Lowest level of a quantum-well structure with 150 meV barriers

In this cross-section the outer rectangles reach to infinity. The inner columns are 3, 4 and 6 nm wide, and the inner rows, from the top, 6 and 8 nm high.

  1   [2]   3    4    5
 [6]  [7]  [8]  [9]  10
 11   12  [13]  14   15
 16   17   18   19   20

Brackets mark the well material, with V = 0 and effective mass m = 0.067. Elsewhere V = 150 meV and m = 0.084. Bound the lowest level E of −∇·c∇ + V in the plane, where c = (38.1/m) meV·nm², and its binding energy below the continuum of the quantum wells. Then bound the probabilities of some well-occupied rectangles.

Bounds, including those on the binding energy and probabilities, are rounded outwards (lower ones down, upper ones up). Gaps, binding energies and the probabilities' ranges come from the printed bounds.

In meV and nm, c = 568.7 in the well and 453.6 outside. Motion along any one column or row costs at least that line's one-dimensional lowest level ε.

line | well widths | ε ≥
column 1, 6, 11, 16 | 6 nm | 50.7
column 2, 7, 12, 17 | unbounded | 0
column 3, 8, 13, 18 | 14 nm | 16.5
column 4, 9, 14, 19 | 6 nm | 50.7
column 5, 10, 15, 20 | no well | 150
row 1, 2, 3, 4, 5 | 3 nm | 93.3
row 6, 7, 8, 9, 10 | unbounded | 0
row 11, 12, 13, 14, 15 | 4 nm | 75.2
row 16, 17, 18, 19, 20 | no well | 150

The outermost lines put the continuum's edge between 50.7143 and 50.7144. With ε as the potential along the other axis, and the smaller c throughout, the adiabatic bound is E ≥ 31.1 by columns and 36.4 by rows. Hard walls around a 6 nm strip give E ≤ 568.7×π²/36 ≤ 156.0, too high to show binding.

Hersch's method gives each shared border its own number p, and adds p∫ψ² over that border to the energy on one side and −p∫ψ² on the other, which changes nothing in total. Each rectangle then separates into intervals with these Robin coefficients at their ends (c∂ψ/∂n + pψ = 0), and E is at least the lowest rectangle's level. The table gives each interval's two coefficients and its ground state, with rounded constants and coordinates measured within the rectangle, and adds up the exact levels, each rounded down.

rectangle | x ends: ground state | y ends: ground state | level ≥
1 | (open, −94): exp(0.207x) | (−194, open): exp(−0.428y) | 150 − 19.5 − 83.0 = 47.5
2 | (94, 130): cos(0.344x − 0.45) | (−108, open): exp(−0.190y) | 67.4 − 20.6 = 46.8
3 | (−130, 40): cosh(0.314(4−x) + 0.29) | (−162, open): exp(−0.357y) | 150 − 44.8 − 57.9 = 47.3
4 | (−40, 164): sin(0.0937(6−x) + 0.25) | (−220, open): exp(−0.485y) | 150 + 3.9 − 106.8 = 47.1
5 | (−164, open): exp(−0.362x) | (−140, open): exp(−0.309y) | 150 − 59.3 − 43.3 = 47.4
6 | (open, −36): exp(0.0633x) | (214, 194): cos(0.294y − 0.91) | −2.3 + 49.2 = 46.9
7 | (36, 2): cos(0.145x − 0.41) | (154, 108): cos(0.247y − 0.83) | 11.9 + 34.8 = 46.7
8 | (−2, 64): cos(0.153x + 0.023) | (94, 162): cos(0.243y − 0.60) | 13.2 + 33.6 = 46.8
9 | (−64, 252): sin(0.0560(6−x) + 0.13) | (150, 220): cos(0.282y − 0.75) | 1.7 + 45.2 = 46.9
10 | (−252, open): exp(−0.556x) | (158, 140): cos(0.285y − 0.89) | 150 − 140.1 + 36.8 = 46.7
11 | (open, −30): exp(0.0661x) | (180, −214): cosh(0.472y + 1.2) | 150 − 2.0 − 101.0 = 47.0
12 | (30, −126): cosh(0.333x + 0.20) | (146, −154): cosh(0.340y + 1.8) | 150 − 50.4 − 52.4 = 47.2
13 | (126, 154): cos(0.324x − 0.60) | (274, −94): sinh(0.150y + 0.32) | 59.6 − 12.9 = 46.7
14 | (−154, 146): cosh(0.340(6−x) + 1.8) | (136, −150): cosh(0.331y + 1.5) | 150 − 52.4 − 49.7 = 47.9
15 | (−146, open): exp(−0.322x) | (148, −158): cosh(0.348y + 1.7) | 150 − 47.0 − 55.1 = 47.9
16 | (open, −120): exp(0.265x) | (open, −180): exp(0.397y) | 150 − 31.8 − 71.5 = 46.7
17 | (120, −154): cosh(0.351x + 0.98) | (open, −146): exp(0.322y) | 150 − 56.0 − 47.0 = 47.0
18 | (154, 168): cos(0.377x − 0.73) | (open, −274): exp(0.604y) | 150 + 64.5 − 165.6 = 48.9
19 | (−168, 156): cosh(0.371(6−x) + 1.6) | (open, −136): exp(0.300y) | 150 − 62.4 − 40.8 = 46.8
20 | (−156, open): exp(−0.344x) | (open, −148): exp(0.326y) | 150 − 53.7 − 48.3 = 48.0

Hence E ≥ 46.7, set by rectangles 7, 10, 13 and 16. Subdividing tightens this. Each row below uses the optimal p on its grid for the lower bound, and Rayleigh–Ritz with piecewise biquadratic functions for the upper one. Those end in exponential tails.

parts per inner side | per open side | numbers p | lower | upper | gap/binding | time
1 | 1 | 31 | 47.00 | 49.66 | 98% | 9 ms
2 | 2 | 142 | 47.72 | 48.23 | 19% | 20 ms
4 | 4 | 604 | 47.913 | 48.007 | 3.5% | 40 ms
8 | 8 | 2488 | 47.971 | 47.995 | 0.88% | 0.2 s
16 | 17 | 10676 | 47.9876 | 47.9935 | 0.22% | 1.3 s

It binds by 2.7208 to 2.7268 meV (the table divides by the first), where the adiabatic bound allows 14.4 and the certificate 4.1.

Add a potential ±v where the ground state has probability P. As a trial state it gives E(±v) ≤ E ± vP, so with E ≤ 47.9935, Hersch's lower bounds on E(+v) and E(−v) confine P.

place | v | E(+v) ≥ | E(−v) ≥ | proved range of P | best trial state
6 | 1 | 48.3003 | 47.6164 | 30.6% to 37.8% | 34.2%
8 | 2 | 48.3271 | 47.5959 | 16.6% to 19.9% | 18.3%
7 | 2 | 48.2704 | 47.6625 | 13.8% to 16.6% | 15.2%
9 | 2 | 48.1479 | 47.7822 | 7.7% to 10.6% | 9.1%
the barrier | 5 | 48.6545 | 47.2680 | 13.2% to 14.6% | 13.9%